Anticommuting sets for a compass model on an infinite decorated chain of three sites per cell

Each site has a spin ½ with Pauli matrices X, Y, Z, and a string is a product of these. H is the sum of h over all shifts of the site numbers by multiples of 3. Enclose the ground-state energy per cell, e₀, for
  (a) h = −3Y₁Y₂ − 3Z₁Z₃ − Z₁Z₅ − X₂X₃ − X₃X₄
  (b) h = −Z₁Z₂ − 4X₁X₃ − Y₁Y₅ − X₂X₃ − Z₃Z₄
  (c) h = 2Y₁Y₂ + Z₁Z₃ + X₁X₅ + 2Z₂Z₃ + 2X₃X₄

Bounds are rounded outwards (lower ones down, upper ones up). Percentages come from the rounded numbers as printed.

(a) Giving each term its own lowest eigenvalue, e₀ ≥ −9. After averaging the state over shifts, a string and its shifts have the same mean. These terms anticommute:
  Y₁Y₂ with Z₁Z₃, Z₁Z₅, X₂X₃
  Z₁Z₃ with X₂X₃, X₃X₄
  Z₁Z₅ with Y₄Y₅, X₅X₆
  X₃X₄ with Y₄Y₅, Z₄Z₆, Z₄Z₈
A sum Σ aP of mutually anticommuting strings squares to Σ a², so it is at least −√(Σ a²). Splitting the terms into such groups,
  −3Y₁Y₂ − X₂X₃ − 3Z₁Z₃ ≥ −√(9 + 1 + 9) = −√19
  −X₃X₄ − Z₄Z₈ ≥ −√(1 + 1) = −√2
and e₀ ≥ −√2 − √19 ≥ −5.7732.

Putting a = ⟨P⟩ gives Σ⟨P⟩² ≤ 1 on any such set. These inequalities can be added with weights, even where the sets overlap. The weighted sets
  2 × {Y₁Y₂, Z₁Z₃, X₂X₃}
  1 × {X₃X₄, Y₄Y₅, Z₄Z₆}
  1 × {X₃X₄, Y₄Y₅, Z₄Z₈}
add up to 4⟨Y₁Y₂⟩² + 3⟨Z₁Z₃⟩² + ⟨Z₁Z₅⟩² + 2⟨X₂X₃⟩² + 2⟨X₃X₄⟩² ≤ 4. By Cauchy–Schwarz, with each squared coupling divided by its coefficient in that sum,
  ⟨h⟩² ≤ 4·(9/4 + 9/3 + 1 + 1/2 + 1/2) = 29,
so e₀ ≥ −√29 ≥ −5.3852.

For an upper bound, take the state (unnormalized, with Z = 1 on ↑), repeated every three sites:
  2|↑↑↓⟩ − |↓↑↑⟩ − 7|↓↓↓⟩ on sites 1, 2 and 3, with ⟨X₁⟩ = ⟨X₃⟩ = 0, ⟨Z₁⟩ = −23/27, ⟨Z₂⟩ = −22/27, ⟨Y₁Y₂⟩ = 14/27, ⟨Z₁Z₃⟩ = 22/27, ⟨X₂X₃⟩ = 7/27
A term's mean is the product of its parts' means in the blocks. This gives ⟨h⟩ = −3·(14/27) − 3·(22/27) − (−23/27)·(−22/27) − 7/27 = −3611/729 ≤ −4.9533.

Hence −5.3852 ≤ e₀ ≤ −4.9533, a gap of 8.7% of the trial energy's depth below the spectrum's mean (at 0). A ring of 12 sites gives −5.054 (uncertified).

(b) Term by term, e₀ ≥ −8. These terms anticommute:
  Z₁Z₂ with X₁X₃, Y₁Y₅, X₂X₃
  X₁X₃ with Y₁Y₅, Z₃Z₄
  Y₁Y₅ with Z₄Z₅, X₅X₆
  X₂X₃ with Z₃Z₄
  Z₃Z₄ with X₄X₆, Y₄Y₈
Grouping the terms,
  −Z₁Z₂ − 4X₁X₃ − Y₁Y₅ ≥ −√(1 + 16 + 1) = −3√2
  −X₂X₃ − Z₃Z₄ ≥ −√(1 + 1) = −√2
and e₀ ≥ −4√2 ≥ −5.6569.

The weighted sets
  3 × {Z₁Z₂, X₁X₃, Y₁Y₅}
  2 × {Y₁Y₅, Z₄Z₅, X₅X₆}
  5 × {Z₃Z₄, X₄X₆, Y₄Y₈}
add up to 5⟨Z₁Z₂⟩² + 8⟨X₁X₃⟩² + 10⟨Y₁Y₅⟩² + 2⟨X₂X₃⟩² + 5⟨Z₃Z₄⟩² ≤ 10. By Cauchy–Schwarz,
  ⟨h⟩² ≤ 10·(1/5 + 16/8 + 1/10 + 1/2 + 1/5) = 30,
so e₀ ≥ −√30 ≥ −5.4773.

For an upper bound, take the state, repeated every three sites:
  6|↑↑↑⟩ − 4|↑↑↓⟩ − 3|↑↓↑⟩ + 5|↑↓↓⟩ − 3|↓↑↑⟩ + 5|↓↑↓⟩ + 6|↓↓↑⟩ − 4|↓↓↓⟩ on sites 1, 2 and 3, with ⟨Y₁⟩ = ⟨Z₁⟩ = ⟨Y₂⟩ = 0, ⟨Z₃⟩ = 2/43, ⟨X₁X₃⟩ = ⟨X₂X₃⟩ = 42/43, ⟨Z₁Z₂⟩ = 9/43
This gives ⟨h⟩ = −9/43 − 4·(42/43) − 42/43 = −219/43 ≤ −5.0930.

Hence −5.4773 ≤ e₀ ≤ −5.0930, a gap of 7.5% of the trial energy's depth below the spectrum's mean (at 0). A ring of 12 sites gives −5.254.

(c) Term by term, e₀ ≥ −8. These terms anticommute:
  Y₁Y₂ with Z₁Z₃, X₁X₅, Z₂Z₃
  Z₁Z₃ with X₁X₅, X₃X₄
  X₁X₅ with Y₄Y₅, Z₅Z₆
  Z₂Z₃ with X₃X₄
  X₃X₄ with Y₄Y₅, Z₄Z₆
Grouping the terms,
  Z₁Z₃ + 2X₃X₄ ≥ −√(1 + 4) = −√5
  X₁X₅ + 2Y₄Y₅ + 2Z₅Z₆ ≥ −√(1 + 4 + 4) = −3
and e₀ ≥ −3 − √5 ≥ −5.2361.

The weighted sets
  1 × {Z₂Z₃, X₃X₄}
  2 × {X₃X₄, Y₄Y₅, Z₄Z₆}
  2 × {X₁X₅, Y₄Y₅, Z₅Z₆}
add up to 4⟨Y₁Y₂⟩² + 2⟨Z₁Z₃⟩² + 2⟨X₁X₅⟩² + 3⟨Z₂Z₃⟩² + 3⟨X₃X₄⟩² ≤ 5. By Cauchy–Schwarz,
  ⟨h⟩² ≤ 5·(4/4 + 1/2 + 1/2 + 4/3 + 4/3) = 70/3,
so e₀ ≥ −4.8305.

For an upper bound, take the state, repeated every three sites:
  |↑↑↑⟩ + 4|↑↑↓⟩ + 6|↑↓↑⟩ + 4|↑↓↓⟩ − 4|↓↑↑⟩ − 5|↓↑↓⟩ − 6|↓↓↑⟩ − 2|↓↓↓⟩ on sites 1, 2 and 3, with ⟨X₁⟩ = −68/75, ⟨X₂⟩ = 56/75, ⟨X₃⟩ = 4/5, ⟨Y₁Y₂⟩ = −2/5, ⟨Z₁Z₃⟩ = −3/25, ⟨Z₂Z₃⟩ = −38/75
This gives ⟨h⟩ = 2·(−2/5) − 3/25 + (−68/75)·(56/75) + 2·(−38/75) + 2·(4/5)·(−68/75) ≤ −4.0609.

Hence −4.8305 ≤ e₀ ≤ −4.0609, a gap of 19% of the trial energy's depth below the spectrum's mean (at 0). A ring of 12 sites gives −4.414.